Saturation field of competing exchange on the square-octagon lattice with centred squares, J = (1, −1, 0.6)

Spins 1/2 sit on the infinite square-octagon lattice with centred squares. Its 2D cell has five sites (A1 to A4, B), and A3(0,−1) is A3 shifted by (0,−1) cells. Each cell's ten bonds form three symmetry classes:
class 1, J₁ = 1: A1–A2, A1–A4, A2–A3, A3–A4 (making squares)
class 2, J₂ = −1: A1–A3(0,−1), A2–A4(1,0) (making dimers)
class 3, J₃ = 0.6: A1–B, A2–B, A3–B, A4–B (spokes, making four-arm stars)
H = Σ J Sᵢ·Sⱼ − h Σ Sᶻᵢ counts each bond once, with ħ = 1. Bound h*, the least h at which the fully polarized state is a ground state.

Bounds are rounded outwards (lower ones down, upper ones up), and a tiny safety margin can shift even round values. Gaps come from the printed bounds.

Let p₁, p₂, p₃ average the singlet projector Π = 1/4 − S·S by class, and n average ν = 1/2 − Sᶻ. A cell's energy exceeds the polarized state's by −4p₁ + 2p₂ − 2.4 p₃ + 5hn. Since 0 ≤ Πᵢⱼ ≤ νᵢ + νⱼ, and the antiferromagnetic couplings sum to 2.6 at A1 and 2.4 at B, h* ≤ 2.6.

Give a magnon, or one flipped spin, the amplitudes u = 1, −1, 1, −1, 0 on A1, A2, A3, A4, B in every cell. A bond's Π is then (Δu)²/2, and by class Σ(Δu)² is 4 × 2² = 16, 0 and 4 × 1² = 4. So h* ≥ (16 + 0.6 × 4)/(2 × 4) = 23/10 = 2.3.

A search for compact bound states of two, three or four magnons found none that beats one magnon.

Spread the coefficients of −4p₁ + 2p₂ − 2.4 p₃ + 5hn over a cluster to make an operator W, perhaps with added terms whose weights cancel over equivalent places. If W ≥ 0, then summing its symmetry copies shows that no state lies below the polarized one, so h* ≤ h. Here is one of 12 clusters tried with tuned weights, the best trade-off of bound and simplicity in its size range:
I, a triangle with two of its four neighbours: A1, A4, B, A2(−1,0), A3(0,−1)
The table has the best h at which a search by Newton's method certified each, to 0.001, with the number of free weights in brackets.
cluster | sites | equal weights | tuned weights | added pair terms | added three-site terms | gap relative to 2.300 | seconds
I | 5 | 4.154 | 2.301 (1) | none free | none free | 0.043% | 0.2

At h = 2.31, number the sites of I from 1 to 5 and share out these weights evenly:
Π, class 1, total −4: −4 over 1–2
Π, class 2, total 2: 2 over 1–5, 2–4
Π, class 3, total −2.4: −2.4 over 1–3, 2–3
ν, A sites, total 9.24: 9.24 over 1, 2; 0 over 4, 5
ν, B sites, total 2.31: 2.31 over 3
With 1 to 5 flipped spins, W's lowest levels are 0.0099, 0.18, 0.49, 2.8, 12. Interval Cholesky factorization proves W ≥ 0.0099 outside the polarized state, where it vanishes, so h* ≤ 2.31. The table's 2.301 comes from a separate certificate at that h, with the weights tuned to seven decimals.

The best upper bound is the table's entry for I with tuned weights, whose certificate isn't printed. So 2.300 ≤ h* ≤ 2.301. The two sides are only 0.001 apart.